Branching on symmetry in a 2-RDM bound: 9 electrons in 8 orbitals of the cyanomethyl radical

The cyanomethyl radical (C₂H₂N, SMILES [CH2]C#N, with its heavy atoms numbered from the left). Bond lengths in Å: C2–N 1.16; C1–H4, C1–H5 1.07. We keep 9 electrons in 8 atom-centred combinations of ROHF/6-31G* orbitals of the doublet, and freeze the other 12. They are 1 = sp(C1→H4), 2 = s(H4), 3 = sp(C1→H5), 4 = s(H5), 5 = sp(N), 6 = p(C2), 7 = p(N), 8 = p(C1).

H = Σ h_pq E_pq + ½ Σ (pq|rs)(E_pq E_rs − δ_qr E_ps), where E_pq = a_p†a_q + b_p†b_q, and a and b annihilate up and down electrons. Our bounds are for this finite model, defined by these rounded integrals, with h_pq = h_qp, (pq|rs) = (qp|rs) = (rs|pq) and all others zero. Repulsion integrals under 3 were replaced by their mean field. All energies are in millihartree.
h11 = −3423, h22 = −2559, h33 = −3423, h44 = −2559, h55 = −3151, h66 = −2834, h77 = −3002, h88 = −3172, h12 = −407, h13 = −52, h14 = −65, h15 = −3, h23 = −65, h24 = −49, h25 = −2, h34 = −407, h35 = −3, h45 = −2, h67 = −138, h68 = −104, h78 = −16
(11|11) = 811, (11|22) = 504, (11|33) = 640, (11|44) = 371, (11|55) = 177, (11|66) = 316, (11|77) = 197, (11|88) = 597, (22|22) = 819, (22|33) = 371, (22|44) = 253, (22|55) = 147, (22|66) = 231, (22|77) = 161, (22|88) = 375, (33|33) = 811, (33|44) = 504, (33|55) = 177, (33|66) = 316, (33|77) = 197, (33|88) = 597, (44|44) = 819, (44|55) = 147, (44|66) = 231, (44|77) = 161, (44|88) = 375, (55|55) = 764, (55|66) = 323, (55|77) = 654, (55|88) = 180, (66|66) = 650, (66|77) = 385, (66|88) = 329, (77|77) = 736, (77|88) = 202, (88|88) = 588
(12|12) = 14, (13|13) = 61, (14|14) = 8, (18|18) = 65, (23|23) = 8, (28|28) = 5, (34|34) = 14, (38|38) = 65, (48|48) = 5, (56|56) = 5, (57|57) = 91, (67|67) = 8, (68|68) = 5
(11|12) = 4, (11|13) = 19, (11|14) = 30, (11|23) = 7, (11|24) = −5, (11|34) = −23, (11|67) = −9, (11|68) = −8, (11|78) = 10, (22|12) = 23, (22|13) = 15, (22|14) = 19, (22|23) = −27, (22|24) = −6, (22|25) = −3, (22|34) = −9, (22|67) = −4, (22|68) = −3, (22|78) = 3, (33|12) = −23, (33|13) = 19, (33|14) = 7, (33|23) = 30, (33|24) = −5, (33|34) = 4, (33|67) = −9, (33|68) = −8, (33|78) = 10, (44|12) = −9, (44|13) = 15, (44|14) = −27, (44|23) = 19, (44|24) = −6, (44|34) = 23, (44|45) = −3, (44|67) = −4, (44|68) = −3, (44|78) = 3, (55|13) = −13, (55|14) = 3, (55|23) = 3, (55|67) = −19, (55|68) = −10, (55|78) = 12, (66|12) = −5, (66|13) = −29, (66|14) = 8, (66|23) = 8, (66|34) = −5, (66|67) = −8, (66|68) = −7, (77|13) = −15, (77|14) = 3, (77|23) = 3, (77|67) = −9, (77|68) = −12, (77|78) = 12, (88|12) = −10, (88|13) = 8, (88|14) = 15, (88|23) = 15, (88|24) = −4, (88|34) = −10, (88|67) = −9, (88|78) = 8
(12|13) = 5, (12|23) = −4, (13|14) = −6, (13|23) = −6, (13|34) = 5, (13|68) = −6, (14|34) = −4, (16|18) = −5, (16|38) = −5, (18|28) = 3, (18|36) = −5, (18|38) = 31, (18|48) = 3, (28|38) = 3, (36|38) = −5, (38|48) = 3, (56|57) = −12, (57|58) = 3

We want a narrow window on the energy E of the lowest doublet. Does symmetry help more than further positivity conditions? The variational 2-RDM (two-electron reduced density matrix) lower bound, or bootstrap, is a semidefinite program. Its unknowns are the one- and two-body moments (expectation values), and it minimizes ⟨H⟩ under conditions that the true state meets. The moments that it finds, the minimizer, need not be those of any state. They can be taken real, and averaged over spin rotations and the changes of orbitals' signs that leave H unchanged. For an open shell, averaging over rotations makes the program smaller but the bound weaker. We start with the sum rules ⟨N⟩ = 9, ⟨E_pq N⟩ = 9⟨E_pq⟩ and ⟨S²⟩ = ¾, and with ⟨O†O⟩ ≥ 0 for every O that removes two electrons (the P condition), adds two (Q) or moves one (G). Our plan from the start is to branch on a symmetry. In the first step we compare that with some cheap conditions, and then we set a target for the gap. At each later step we try further conditions, going on to larger ones, up to a limit, if none gains much. We shortlist them by their results, and from that list keep the cheapest that meets the target, or else the cheapest that gains at least nine tenths as much as the best.

For orbital 1, say, α1 = a1†a1, β1 = b1†b1, α1′ = 1 − α1, n1 = E11, m1 = 2 − n1, q1 = n1 − 1, S1 is its spin, and z1 and s1 project on zero and single occupation. A configuration lists the number of electrons in each orbital. The upper bound comes from a trial state, here the lowest doublet eigenvector, at −17623.075. Its main configurations, with their weights rounded down, are 11112111 19.6%, 11202111 9.7%, 20112111 9.7%, 02112111 4.7%, 11022111 4.7%, 11112021 4.5%. Numbers are computed in floating point unless they are called proved. Proved bounds are rounded outwards. Unproved energies and gains can be off by 1 in their last digit, as we round them so that they add up. Working uses the printed numbers, an expectation value given without working uses the unrounded moments, and a 0 may be a small number rounded.

Step 1. P, Q and G give −17634.765, which leaves a gap of 11.690. We show a few of the moments, rounded, in units of 10⁻⁴. We mostly pick ones that differ a lot from the trial state's, or that a test below depends on.
moment | meaning | trial state | minimizer
S1·S8 | spin correlation of sp(C1→H4) and p(C1) | 244 | 361
S2·S8 | spin correlation of s(H4) and p(C1) | −263 | −358
S3·S8 | spin correlation of sp(C1→H5) and p(C1) | 244 | 361
S6·S7 | spin correlation of p(C2) and p(N) | −3896 | −3975
S6·S8 | spin correlation of p(C2) and p(C1) | −1786 | −1886
E31 | an electron from sp(C1→H4) to sp(C1→H5) | −198 | −202
E86 | an electron from p(C2) to p(C1) | 4735 | 4807
Against the trial state, the minimizer changes the terms of H that move no electrons by −11.63. Among the others, it saves most on moving an electron from sp(C1→H4) to sp(C1→H5) (−2.52), then an electron from p(C2) to p(C1) (−2.33).

To find the numbered tests, we scan thousands of simple inequalities at the minimizer, and pick a few that it breaks, favouring short ones with a large estimated gain. For contrast, we sometimes add one that it meets.

(1) An odd number of electrons in sp(N), p(C2), p(N) and p(C1) leaves a net spin. With Y = m5 − q6 − q7 − q8 and T = S5 − S6 − S7 − S8, Y + 2Tz is odd, so its square is at least 1, and averaging over rotations gives 3Y² + 4T² ≥ 3.
⟨Y²⟩ = ⟨3 + m5 + 2 z5 − s6 − s7 − s8 − 2 m5q6 − 2 m5q7 − 2 m5q8 + 2 q6q7 + 2 q6q8 + 2 q7q8⟩ = 30000 + 46 + 2(23) − 6440 − 7110 − 8490 − 2(28) − 2(46) − 2(9) + 2(−2453) + 2(−1086) + 2(−397) = 14
⟨T²⟩ = ⟨¾ s5 + ¾ s6 + ¾ s7 + ¾ s8 − 2 S5·S6 − 2 S5·S7 − 2 S5·S8 + 2 S6·S7 + 2 S6·S8 + 2 S7·S8⟩ = ¾(0) + ¾(6440) + ¾(7110) + ¾(8490) − 2(1) − 2(0) − 2(9) + 2(−3975) + 2(−1886) + 2(1230) = 7248
⟨3Y² + 4T² − 3⟩ = 3(14) + 4(7248) − 30000 = −966, which is impossible. The trial state gives 42.

Erdahl's T1 condition is ⟨O†O + OO†⟩ ≥ 0 for any sum O of products of three annihilators. The three-body terms cancel. Braces limit O to some orbitals. Three sets in braces give the orbitals for each of O's three factors. We can ask that a few orbitals have a positive reduced density matrix, with only the electron numbers and spins that the other orbitals can complete. Its higher moments are new unknowns, shared with any other condition on those orbitals.
A condition's cost is its number of Lagrange multipliers: one for an equation or inequality, and r(r + 1)/2 for each spin block with r rows, which makes 6304 for P, Q and G. Its least eigenvalue is that of its matrix at the current minimizer, in the moments' units, with a row for each distinct product of operators. Its gain is the rise in the bound when we add it and solve again. A density matrix has a row for each allowed state. Higher moments are chosen to make the least eigenvalue as large as possible, even where kept conditions share them.
To search for good orbitals for a type of condition, we estimate the gains of many choices, solve with up to three of the most promising, and list the best. Other candidates may just take the orbitals of a numbered test. In all we solve with 7 conditions, and list 4.
condition | cost | least eigenvalue | gain
(1) alone | 1 | – | 0.302
density matrix of {6,7,8} | 105 | −6.5 | 1.902
T1 on {1,3,4,8} | 220 | −55 | 1.795
T1 on {1,4}{6,8}{1,2,3,4} | 355 | −70 | 3.843

Now consider symmetry. Every term of H changes the number of electrons in {6,7,8} by an even amount, so an eigenstate can be taken to have a definite parity there, which is that of the number of singly occupied orbitals.
{6,7,8} is odd in the trial state, which requires four inequalities. The minimizer does worst on 1 + s6 − s7 − s8 ≥ 0, with ⟨1 + s6 − s7 − s8⟩ = 10000 + 6440 − 7110 − 8490 = 840, which passes this test.

We can add the density matrix of such a set with both parities, or branch: solve once with only its even states and once with only its odd ones, and take the lower of the two bounds.
orbitals | both parities | even | odd | gain
{6,7,8} | −17632.863 | −17422.181 | −17632.777 | 1.988
As planned, we branch on {6,7,8}, which gains less than the best of the conditions above, even though we put a low cap on their cost. The density matrix with both parities already gives 1.902 of that gain. Adding all of T1 instead would gain 8.487 at a cost of 15792. The even branch is already above the trial state, so only the odd one needs more work, and its gap is 9.702. We set a target of 3. From now on, a density matrix keeps only the states that can occur in that branch.

Step 2.
moment | meaning | trial state | minimizer
S1·S8 | spin correlation of sp(C1→H4) and p(C1) | 244 | 378
S3·S4 | spin correlation of sp(C1→H5) and s(H5) | −4276 | −4374
S3·S8 | spin correlation of sp(C1→H5) and p(C1) | 244 | 378
E31 | an electron from sp(C1→H4) to sp(C1→H5) | −198 | −207
E86 | an electron from p(C2) to p(C1) | 4735 | 4753

T2 is like T1, but for products of a creator followed by two annihilators.
(2) This tests the amplitude for moving an electron from s(H4) to s(H5) with the T2 operators u = a8†a3a4, v = b8†b2a3 and w = b8†a3b4, writing (u,v) for ⟨u†v + vu†⟩.
(u,u) = ⟨α3α4α8′ + α3′α4′α8⟩ = ⟨¼ + ¼ q3q4 − ¼ q3q8 − ¼ q4q8 + ⅓ S3·S4 − ⅓ S3·S8 − ⅓ S4·S8⟩ = 2500 + ¼(−4158) − ¼(−200) − ¼(194) + ⅓(−4374) − ⅓(378) − ⅓(−395) ≈ 9.7
(v,v) = ⟨β2α3β8′ + β2′α3′β8⟩ = ⟨¼ + ¼ q2q3 − ¼ q2q8 − ¼ q3q8 − ⅓ S2·S3 − ⅓ S2·S8 + ⅓ S3·S8⟩ = 2500 + ¼(10) − ¼(194) − ¼(−200) − ⅓(−66) − ⅓(−395) + ⅓(378) ≈ 2784
(w,w) = ⟨α3β4β8′ + α3′β4′β8⟩ = ⟨¼ + ¼ q3q4 − ¼ q3q8 − ¼ q4q8 − ⅓ S3·S4 + ⅓ S3·S8 − ⅓ S4·S8⟩ = 2500 + ¼(−4158) − ¼(−200) − ¼(194) − ⅓(−4374) + ⅓(378) − ⅓(−395) ≈ 3178
(u,v) = ⟨−a4†b8†b2a8⟩ = ⟨−⅙ E42 − ⅙ E42q8 − ⅓ E82E48⟩ = −⅙(212) − ⅙(90) − ⅓(474) ≈ −208
(u,w) = ⟨a4†b8†b4a8⟩ = ⟨−⅔ S4·S8⟩ = −⅔(−395) ≈ 263
(v,w) = ⟨−b4†b2α3 + b4†b2β8⟩ = ⟨−⅙ E42 − ⅓ E42q3 + ⅙ E42q8 − ⅙ E32E43 − ⅙ E82E48⟩ = −⅙(212) − ⅓(−1) + ⅙(90) − ⅙(−110) − ⅙(474) ≈ −81
For O = 13u + v − w, (O,O) = 169(9.7) + 2784 + 3178 + 26(−208) − 26(263) − 2(−81) ≈ −4483, which is impossible. The trial state gives 2760.

(3) This tests the amplitude for moving an electron from s(H4) to s(H5) with the T1 operators u = a3a4b8, v = b2a3a8 and w = a3b4a8.
(u,u) = ⟨α3α4β8 + α3′α4′β8′⟩ = ⟨¼ + ¼ q3q4 + ¼ q3q8 + ¼ q4q8 + ⅓ S3·S4 − ⅓ S3·S8 − ⅓ S4·S8⟩ = 7
(v,v) = ⟨β2α3α8 + β2′α3′α8′⟩ = ⟨¼ + ¼ q2q3 + ¼ q2q8 + ¼ q3q8 − ⅓ S2·S3 − ⅓ S2·S8 + ⅓ S3·S8⟩ = 2781
(w,w) = ⟨α3β4α8 + α3′β4′α8′⟩ = ⟨¼ + ¼ q3q4 + ¼ q3q8 + ¼ q4q8 − ⅓ S3·S4 + ⅓ S3·S8 − ⅓ S4·S8⟩ = 3175
(u,v) = ⟨a4†b8†b2a8⟩ = ⟨⅙ E42 + ⅙ E42q8 + ⅓ E82E48⟩ = 208
(u,w) = ⟨−a4†b8†b4a8⟩ = ⟨⅔ S4·S8⟩ = −264
(v,w) = ⟨b4†b2 − b4†b2α3 − b4†b2α8⟩ = ⟨−⅙ E42 − ⅓ E42q3 − ⅓ E42q8 − ⅙ E32E43 − ⅙ E82E48⟩ = −126
For O = 13u − v + w, (O,O) = 169(7) + 2781 + 3175 − 26(208) + 26(−264) − 2(−126) = −4881, which is impossible. The trial state gives 2588.

T2′ extends T2 by letting each of its two squares add its own single annihilators, on any of the same orbitals, to O. Doublet or quartet limits O to that spin.
We solve with 11 conditions, and list 7.
condition | cost | least eigenvalue | gain
(3) with any coefficients | 6 | −29 | 0.803
T2 on {8}†{3}{2,4} | 13 | −39 | 0.936
T2′ on {5,8} | 81 | −6.8 | 0.008
T1 on {1,2,3,8} | 220 | −46 | 1.925
doublet T2 on {6,8}†{1,4}{2,3,4} | 253 | −44 | 1.460
T1 on {1,4}{6,8}{1,2,3,4} | 355 | −62 | 4.446
T2 on {3,4,8} | 423 | −36 | 0.752
We keep T1 on {1,4}{6,8}{1,2,3,4}, and the gap falls to 5.256.

Step 3.
moment | meaning | trial state | minimizer
S1·S6 | spin correlation of sp(C1→H4) and p(C2) | −61 | −117
S2·S6 | spin correlation of s(H4) and p(C2) | 57 | 120
S4·S8 | spin correlation of s(H5) and p(C1) | −263 | −334
E31 | an electron from sp(C1→H4) to sp(C1→H5) | −198 | −167
E86 | an electron from p(C2) to p(C1) | 4735 | 4843

We solve with 21 conditions, and list 11.
condition | cost | least eigenvalue | gain
T1 on {1,3,4} | 37 | −1.7 | 0.003
quartet T2 on {1,2,8} | 45 | −2.4 | 0.004
T2′ on {5,8} | 81 | −2.4 | 0.001
T1 on {1,4}{2,3}{2,3,4} | 115 | −12 | 0.336
T1 on {1,2,3,8} | 220 | −3.0 | 0.025
T2 on {1,2,3,4}†{6,8}{6,7,8} | 606 | −51 | 0.278
T1 on {1,2,3,4,8} | 875 | −19 | 1.029
T1 on {2,3,4}{2,3,6}{1,3,4,8} | 1126 | −26 | 0.791
T1 on {1,2,3,4,6,8} | 2695 | −42 | 1.524
T2′ on {1,2,3,4}†{1,8}{2,3,4,8} | 2891 | −35 | 0.869
T2′ on {1,2,3,4} | 2928 | −27 | 0.725
The last addition has cut the gain of T1 on {1,2,3,8} from 1.925 to 0.025. We keep T1 on {1,2,3,4,6,8}, and the gap falls to 3.732.

Step 4.
moment | meaning | trial state | minimizer
S1·S6 | spin correlation of sp(C1→H4) and p(C2) | −61 | −109
S2·S6 | spin correlation of s(H4) and p(C2) | 57 | 110
S4·S6 | spin correlation of s(H5) and p(C2) | 57 | 110
E31 | an electron from sp(C1→H4) to sp(C1→H5) | −198 | −172
E86 | an electron from p(C2) to p(C1) | 4735 | 4832
Against the trial state, the minimizer changes the terms of H that move no electrons by −2.37. Among the others, it saves most on moving an electron from p(C2) to p(C1) (−3.12), then an electron from sp(C1→H4) to sp(C1→H5) (−1.03).

(4) Let T = S1 + S2, the spin of sp(C1→H4) and s(H4), and R = S − T. They must couple to spin ½, so T·S = ½(S² + T² − R²) is 0 if T² = 0, and otherwise has these ranges: T² = ¾, −¼ to ¾; T² = 2, −½ to 1. So T² + 3 T·S ≥ 0.
⟨T²⟩ = ⟨¾ s1 + ¾ s2 + 2 S1·S2⟩ = ¾(5747) + ¾(5745) + 2(−4284) = 51
⟨T·R⟩ = ⟨S1·S3 + S1·S4 + S1·S5 + S1·S6 + S1·S7 + S1·S8 + S2·S3 + S2·S4 + S2·S5 + S2·S6 + S2·S7 + S2·S8⟩ = 101 + (−125) + 0 + (−109) + 60 + 300 + (−125) + 109 + 0 + 110 + (−41) + (−328) = −48
With T·S = T² + T·R, ⟨T² + 3 T·S⟩ = ⟨4 T² + 3 T·R⟩ = 4(51) + 3(−48) = 60, so it holds. The trial state gives 105.

We solve with 10 conditions, and list 6.
condition | cost | least eigenvalue | gain
T1 on {1,2,3,4,8} | 875 | 0 | 0.000
density matrices of {1,2,4,8} and {5,6,7,8} | 1187 | −0.72 | 0.765
T1 on {6,7,8}{2,4,6,8}{1,3,6,7,8} | 2536 | −51 | 0.303
quartet T2 on {1,2,3,4,8}†{1,3,4,6,8}{2,3,4,6,8} | 2850 | −20 | 1.008
T2′ on {1,2,4,8} | 2928 | −15 | 0.287
T1 on {1,2,3,4,6,7,8} | 6958 | −64 | 0.833
We keep the density matrices of {1,2,4,8} and {5,6,7,8}, and the gap falls to 2.967.

That meets the target. Without branching, the same additions and the density matrix of {6,7,8} with both parities would leave 3.041. For comparison, the odd branch would leave 2.657 with all of T1 at a cost of 15792, or 0.184 with all of T2′ at a cost of 164856.

For the member of the multiplet with Sz = S, which S₊ annihilates, instead of the average over rotations, P, Q and G alone would cost 18200 and leave an energy gap of 4.957.

For the conditions that we kept, the Lagrange multipliers write H as a constant plus terms with nonnegative expectation values (a sum-of-squares certificate, too long to print). Rounding them and the trial state, checking in exact arithmetic and rounding the result outwards proves that the even branch is at least −17422.182, and that −17626.043 ≤ E ≤ −17623.075.
Evaluating the certificate in the trial state shows where the remaining gap is, rounded so as to add up: 0.176 in P, 0.322 in Q, 1.028 in G, 0.034 in the density matrix of {6,7,8}, 1.090 in T1 on {1,2,3,4,6,8} and 0.317 in the density matrices of {1,2,4,8} and {5,6,7,8}. The other condition has under 0.001.